Width of the first band of the optical superlattice 2 cos 2x + 3 cos 4x

An atom on the infinite line has H = −d²/dx² + V with V = 2 cos 2x + 3 cos 4x, of period π, in recoil units. Bound the width of band 1, counting the lowest as 1.

Bounds are rounded outwards (lower ones down, upper ones up). Percentages, and bounds on the width for this V, come from the printed numbers.

V is even, so by Floquet theory gap n lies between the levels aₙ and bₙ that grow out of cos nx and sin nx. Band 1 runs from a₀ to min(a₁, b₁), and bounding all three as below shows that these are a₀ and b₁. Subdividing the period proves V ≥ v = −3.17, against −5 from the amplitudes alone.

a₀ is the lowest level among 1, cos 2x, cos 4x, …, where
V × 1 = 2 cos 2x + 3 cos 4x
V cos 2x = 1 + 1.5 cos 2x + cos 4x + 1.5 cos 6x
V cos 4x = 1.5 + cos 2x + cos 6x + 1.5 cos 8x
Twice the mean of f(H − E)g, for f and g up to cos 4x, is the matrix

  [−2E, 2, 3]
  [2, 5.5 − E, 1]
  [3, 1, 16 − E]

At E = −0.5481 its pivots in Gaussian elimination (exact in sign) are 1.10, 2.40 and −0.00335. As one is negative, min–max gives a₀ < −0.5481. On the omitted waves H − E ≥ q² + v − E, where q ≥ 6 is the wave number. So the Schur complement is at least the matrix minus Σ uuᵀ/(q² + v − E), with u each wave's column of couplings. For the lower bound take E = −0.5541:

omitted | u | denominator
cos 6x | (0, 1.5, 1) | 36 − 3.17 + 0.5541 = 33.3841
cos 8x | (0, 0, 1.5) | 64 − 3.17 + 0.5541 = 61.3841

The entries that change are
(2, 2): 6.0541 − 2.25/33.3841 ≈ 5.986703
(2, 3): 1 − 1.5/33.3841 ≈ 0.955068
(3, 3): 16.5541 − 1/33.3841 − 2.25/61.3841 ≈ 16.487491

The pivots become 1.11, 2.38 and 0.00203. As none is negative, a₀ ≥ −0.5541.

b₁ is the lowest level among sin x, sin 3x, sin 5x, …, where
V sin x = −sin x − 0.5 sin 3x + 1.5 sin 5x
V sin 3x = −0.5 sin x + sin 5x + 1.5 sin 7x
V sin 5x = 1.5 sin x + sin 3x + sin 7x + 1.5 sin 9x
Up to sin 5x the matrix is

  [−E, −0.5, 1.5]
  [−0.5, 9 − E, 1]
  [1.5, 1, 25 − E]

At E = −0.124 its pivots are 0.124, 7.11 and −0.0106. As one is negative, b₁ < −0.124. For the lower bound take E = −0.1242:

omitted | u | denominator
sin 7x | (0, 1.5, 1) | 49 − 3.17 + 0.1242 = 45.9542
sin 9x | (0, 0, 1.5) | 81 − 3.17 + 0.1242 = 77.9542

The entries that change are
(2, 2): 9.1242 − 2.25/45.9542 ≈ 9.07524
(2, 3): 1 − 1.5/45.9542 ≈ 0.96736
(3, 3): 25.1242 − 1/45.9542 − 2.25/77.9542 ≈ 25.07358

The pivots become 0.124, 7.06 and 0.00753. As none is negative, b₁ ≥ −0.1242.

So 0.4239 ≤ b₁ − a₀ ≤ 0.4301. With other numbers of waves in each sector:

waves | a₀ | b₁ | uncertainty/width | time
1 | [−1.3, 0.1] | [−0.15, 0.01] | 363% | 2 ms
2 | [−0.60, −0.34] | [−0.14, −0.02] | 89% | 2 ms
3 | [−0.5541, −0.5481] | [−0.12418, −0.12404] | 1.4% | 2 ms
4 | [−0.55354, −0.55313] | [−0.12418, −0.12405] | 0.13% | 2 ms
5 | [−0.5535173, −0.5535130] | [−0.12416693, −0.12416691] | 0.0010% | 2 ms

The width therefore lies in [0.42934607, 0.42935039], about 43% of the free value 1 − 0.

A band's Wannier function is centred on x = 0 if its two edges have the same parity, and on π/2 otherwise (Kohn, Zak). Certified with up to 24 waves, and rounded outwards:

band | bottom | top | centre
1 | a₀ ≥ −0.56 | b₁ ≤ −0.12 | π/2
2 | a₁ ≥ 1.14 | b₂ ≤ 2.37 | π/2
3 | a₂ ≥ 5.58 | b₃ ≤ 8.93 | π/2

Changing one amplitude:

amplitude of cos 4x | width of band 1
−3 | [0.213, 0.214]
0 | [0.344, 0.345]
1.5 | [0.398, 0.399]
3 | [0.429, 0.430]
6 | [0.417, 0.418]
9 | [0.345, 0.346]